Ground-state bootstrap of a circuit of four Josephson junctions on three islands

Superconducting islands 1, 2 and 3 and the ground, 0, are joined by the junctions 1–0 (area 0.5), 1–3 (area 0.5, flux phase π), 2–0 (area 0.5) and 3–0. A junction of the default area, 1, has capacitance C and Josephson energy 15, in units of e²/2C. A further capacitance 0.5C joins each of 1–2 and 2–3. H = 4nᵀc⁻¹n + V, where c is the capacitance matrix in units of C, nⱼ = −i ∂/∂φⱼ counts Cooper pairs, with no cut-off, and
  V = −7.5 cos φ₁ − 7.5 cos φ₂ − 15 cos φ₃ + 7.5 cos(φ₁ − φ₃).
Bound the ground energy E₀ on both sides.

Bounds, including derived ones, are rounded outwards (lower ones down, upper ones up). Gaps and growth factors come from the printed numbers.

Here c = [1.5, −0.5, −0.5; −0.5, 1.5, −0.5; −0.5, −0.5, 2], so the charging energy is (11n₁² + 10n₁n₂ + 8n₁n₃ + 11n₂² + 8n₂n₃ + 8n₃²)/3. The ground state is invariant under (φ₁, φ₂, φ₃) → (−φ₁, −φ₂, −φ₃). For an angle θ, write i[H, θ] = 2κm with [θ, m] = i, and V′ = i[m, V]. The stationarity of m sin tθ is the recursion 2κt⟨m cos tθ m⟩ = ⟨V′ sin tθ⟩ − ½κt³⟨cos tθ⟩. For instance, at t = 1:
  θ = φ₁: κ = 11/3, m = (11n₁ + 5n₂ + 4n₃)/11, V′ = (165 sin φ₁ + 75 sin φ₂ + 120 sin φ₃ − 105 sin(φ₁ − φ₃))/22
    ⟨m cos θ m⟩ = (495 − 242⟨cos φ₁⟩ − 315⟨cos φ₃⟩ − 495⟨cos 2φ₁⟩ − 225⟨cos(φ₁ + φ₂)⟩ − 360⟨cos(φ₁ + φ₃)⟩ + 360⟨cos(φ₁ − φ₃)⟩ + 225⟨cos(φ₁ − φ₂)⟩ + 315⟨cos(2φ₁ − φ₃)⟩)/968
  θ = φ₁ − φ₃: κ = 11/3, m = (7n₁ + n₂ − 4n₃)/11, V′ = (105 sin φ₁ + 15 sin φ₂ − 120 sin φ₃ − 165 sin(φ₁ − φ₃))/22
    ⟨m cos θ m⟩ = (−495 + 360⟨cos φ₁⟩ + 315⟨cos φ₃⟩ − 242⟨cos(φ₁ − φ₃)⟩ − 315⟨cos(2φ₁ − φ₃)⟩ − 45⟨cos(φ₁ + φ₂ − φ₃)⟩ − 360⟨cos(φ₁ − 2φ₃)⟩ + 45⟨cos(φ₁ − φ₂ − φ₃)⟩ + 495⟨cos(2φ₁ − 2φ₃)⟩)/968

For a real periodic F, H is the local energy ε = (H exp F)/exp F plus a positive form in the operators ∂ⱼ − ∂ⱼF. Take
  F = 0.6 cos φ₁ + 0.7 cos φ₂ + 1.4 cos φ₃ − 0.6 cos(φ₁ − φ₃)
  ∂₁F = −0.6 sin φ₁ + 0.6 sin(φ₁ − φ₃)
  ∂₂F = −0.7 sin φ₂
  ∂₃F = −1.4 sin φ₃ − 0.6 sin(φ₁ − φ₃)
  ε = (−2899 − 2508 cos φ₁ − 2960 cos φ₂ − 6256 cos φ₃ + 396 cos 2φ₁ + 420 cos(φ₁ + φ₂) + 672 cos(φ₁ + φ₃) + 2508 cos(φ₁ − φ₃) − 420 cos(φ₁ − φ₂) + 539 cos 2φ₂ + 784 cos(φ₂ + φ₃) − 784 cos(φ₂ − φ₃) + 1568 cos 2φ₃ − 504 cos(2φ₁ − φ₃) − 84 cos(φ₁ + φ₂ − φ₃) − 672 cos(φ₁ − 2φ₃) + 84 cos(φ₁ − φ₂ − φ₃) + 396 cos(2φ₁ − 2φ₃))/600
A sum of squares proves ε ≥ −17.8, so E₀ ≥ −17.8. With more harmonics,
  F = 0.62 cos φ₁ + 0.7 cos φ₂ + 1.62 cos φ₃ − 0.69 cos(φ₁ − φ₃) − 0.02 cos(φ₂ + φ₃) + 0.23 cos(φ₂ − φ₃) − 0.04 cos 2φ₃
  ε = (−364946 − 224176 cos φ₁ − 318032 cos φ₂ − 578512 cos φ₃ + 42284 cos 2φ₁ + 42572 cos(φ₁ + φ₂) + 75936 cos(φ₁ + φ₃) + 217848 cos(φ₁ − φ₃) − 27530 cos(φ₁ − φ₂) + 53624 cos 2φ₂ + 81392 cos(φ₂ + φ₃) − 40504 cos(φ₂ − φ₃) + 184628 cos 2φ₃ − 59892 cos(2φ₁ − φ₃) − 2232 cos(φ₁ + φ₂ + φ₃) − 6808 cos(φ₁ + φ₂ − φ₃) − 3968 cos(φ₁ + 2φ₃) − 85456 cos(φ₁ − 2φ₃) − 2852 cos(φ₁ − φ₂ + φ₃) + 11892 cos(φ₁ − φ₂ − φ₃) − 4200 cos(2φ₂ + φ₃) + 22540 cos(2φ₂ − φ₃) − 12256 cos(φ₂ + 2φ₃) + 34288 cos(φ₂ − 2φ₃) − 20736 cos 3φ₃ + 52371 cos(2φ₁ − 2φ₃) − 15870 cos(φ₁ + φ₂ − 2φ₃) + 4416 cos(φ₁ − 3φ₃) + 828 cos(φ₁ − φ₂ − 2φ₃) + 108 cos(2φ₂ + 2φ₃) + 5819 cos(2φ₂ − 2φ₃) + 384 cos(φ₂ + 3φ₃) − 1472 cos(φ₂ − 3φ₃) + 512 cos 4φ₃)/60000
Now ε ≥ −17.2, so E₀ ≥ −17.2.

At level L, an operator O combines products of up to L of V's exponentials, and of up to L − 1 with one nⱼ. Every state has ⟨O†O⟩ ≥ 0, and the ground state is stationary and has ⟨O†[H, O]⟩ ≥ 0 too. The least and greatest ⟨H⟩ that they allow bound E₀, by exactly checked semidefinite duals. The gap is from the lower bound to the best trial energy, relative to the zero-point energy, E₀ − min V ≈ 8.64.

L | operators | lower, from ⟨O†O⟩ alone | lower | upper | gap | seconds
1 | 12 | −17.12 | −16.60 | none | 0.10 | 0.1
2 | 62 | −15.805 | −15.751 | −12.99 | 0.0023 | 6

Trial states give E₀ ≤ −14.92 (a product state) and E₀ ≤ −15.731 (all |nⱼ| ≤ 9). With constraints left out at level 2:

restriction | lower | distance from the best trial energy grows by
only multiples of one term's angle | −15.765 | ×1.7
⟨O†[H, O]⟩ ≥ 0 only at level 1, stationarity kept | −15.802 | ×3.6
no product of two exponentials | −15.85 | ×6.0
no new operator uses φ₁ | −15.792 | ×3.1
no new operator uses φ₃ | −15.821 | ×4.5

The constraints bound other means too. The last two columns are uncertified.

mean of | certified at level 2, with ⟨H⟩ ≤ the trial energy | an optimum of ⟨O†O⟩ ≥ 0 at level 1 | product state
cos φ₁ | [0.08, 0.21] | 0.22 | 0.30
cos(φ₁ − φ₃) | [−0.15, −0.03] | −0.18 | 0.25
cos φ₂ | [0.749, 0.764] | 0.76 | 0.75
cos φ₃ | [0.791, 0.804] | 0.76 | 0.84
n₁² | [0.080, 0.115] | 0.13 | 0.048
n₁n₂ | [−0.025, −0.007] | −0.034 | 0 within 10⁻⁴
n₃² | [0.757, 0.810] | 0.64 | 0.70

O = −sin φ₁ − 0.2 sin φ₂ + 0.9 sin φ₃ − sin(φ₁ − φ₃) has zero mean, ⟨O[H, O]⟩ ≤ 6.35 and ⟨O²⟩ ≥ 2.74, so E₁ − E₀ ≤ 2.318 (diagonalization gives 1.838). With a flux phase of 0 on junction 1–3 instead, level 2 and a trial state put E₀ in [−25.021, −25.004], lower by at least 9.25. The harmonic approximation min V + ½Σω, with min V ≈ −24.375 and ω ≈ 4.22, 6.32, 9.73, gives −14.24, which is provably too high.